A Landau-level droplet of seven spin-polarized fermions at L = 45 with dipolar repulsion: bounds from smaller clusters

Seven spin-polarized fermions in the plane are restricted to one Landau level, with orbitals of angular momentum 0, 1, 2, … and total angular momentum L = 45, which leaves 733 states. A pair of relative angular momentum m (odd) has the energy V_m = 2(2m − 3)!!/(2m)!!, which is 1/r³ in the lowest level, scaled. Bound the least interaction energy E.

Bounds are rounded outwards (lower ones down, upper ones up), the certificate's constant down, and the first term of each S(x) up. Gaps come from the printed numbers.

The energy is Σ V_m n_m, where n_m ≥ 0 is the mean number of pairs with that m, so conditions on the n_m bound it from below. The m of the 21 pairs sum to 7/2 times the part of L that isn't in the centre of mass, so Σ m n_m ≤ 7·45/2 = 157.5, a mean m ≤ 15/2. The optimum, on the convex hull of V_m, is n₇ = 15.75 and n₉ = 5.25, with V₇ = 33/1024 and V₉ = 715/32768, so E ≥ 15.75·(33/1024) + 5.25·(715/32768) → 0.62.

The guiding-centre structure factor at wave number √x is a mean square. Averaged over directions, that says S(x) = 3.5 exp(x/2) + Σ n_m L_m(x) ≥ 0, with Laguerre's L_m. With the first term rounded up, that optimum has S(0.5) ≈ 4.5 + 15.75·(−0.518) + 5.25·(−0.453) ≈ −6.0. Imposing it at 19 points up to x = 5 gives 1.29, at n₃ ≈ 6.30, n₅ ≈ 8.05, n₁₃ ≈ 0.683 and n₁₅ ≈ 5.96 (rounded afterwards). The rounded certificate is V_m ≥ 0.2028 − 0.0131 m + 0.175 L_m(0.5) + 0.018 L_m(1.2) for m = 1, 3, …, 45, so E ≥ 21·0.2028 − 0.0131·157.5 − 0.175·4.5 − 0.018·6.38 ≥ 1.29.

Clusters give another bound. Let e_k(M) be the least energy of k particles with angular momentum M. Any k of the seven have the same energy per pair as the whole, and a mean internal M ≤ 45(k − 1)/6, so the lower convex hull of e_k over all M ≤ 45 bounds that energy. Only M near the mean are listed, but the hull also takes in the others, bounded by diagonalization or by the hull for k − 1.
k = 3, mean M ≤ 15: for M = 10 to 20, e₃ ≥ 0.252, 0.2473, 0.1508, 0.1508, 0.1508, 0.1009, 0.1009, 0.1009, 0.0739, 0.0739, 0.0739. The hull rests on M = 15, so E ≥ (21/3)·0.1009 ≥ 0.70.
k = 4, mean M ≤ 45/2: for M = 18 to 27, e₄ ≥ 0.4062, 0.4062, 0.3938, 0.3708, 0.2854, 0.2854, 0.2782, 0.2782, 0.2098, 0.2098. The hull rests on M = 22 and 26, so E ≥ (21/6)·[(7/8)·0.2854 + (1/8)·0.2098] ≥ 0.96.
k = 5, mean M ≤ 30: for M = 25 to 35, e₅ ≥ 1.074, 1.074, 1.0551, 1.0537, 1.0416, 0.5777, 0.5777, 0.5645, 0.5443, 0.4983, 0.4527. The hull rests on M = 30, so E ≥ (21/10)·0.5777 ≥ 1.21.
k = 6, mean M ≤ 75/2: for M = 33 to 42, e₆ ≥ 2.1144, 2.1144, 1.7007, 1.7007, 1.7007, 1.7007, 1.2622, 1.2622, 1.2441, 1.2228. The hull rests on M = 35 and 39, so E ≥ (21/15)·[(3/8)·1.7007 + (5/8)·1.2622] ≥ 1.99.

From above, the best single configuration, in the orbitals 0, 5, 6, 7, 8, 9, 10, has n₁, n₃, …, n₁₅ ≈ 2.65, 4.59, 3.52, 1.86, 1.54, 1.93, 2.00, 1.65 and, from all its unrounded n_m, E ≤ 3.60. Diagonalization gives 1.39, 6.29, 3.29, 1.77, 1.83, 1.94, 1.64, 1.17 and E ≤ 2.54.
bound | largest matrix | E ≥ | gap/2.54 | time
pairs | 1 | 0.62 | 76% | –
pairs and S(x) | 1 | 1.29 | 49% | 20 ms
k = 3 | 33 | 0.70 | 72% | 10 ms
k = 4 | 185 | 0.96 | 62% | 40 ms
k = 5 | 1115 | 1.21 | 52% | 1 s
k = 6 | 1206 | 1.99 | 22% | 1 s

For L = 42 to 47, the best of these methods, rerun at each L, put E in [2.38, 3.40], [2.25, 3.24], [2.12, 3.07], [1.99, 2.54], [1.86, 2.54], [1.74, 2.54].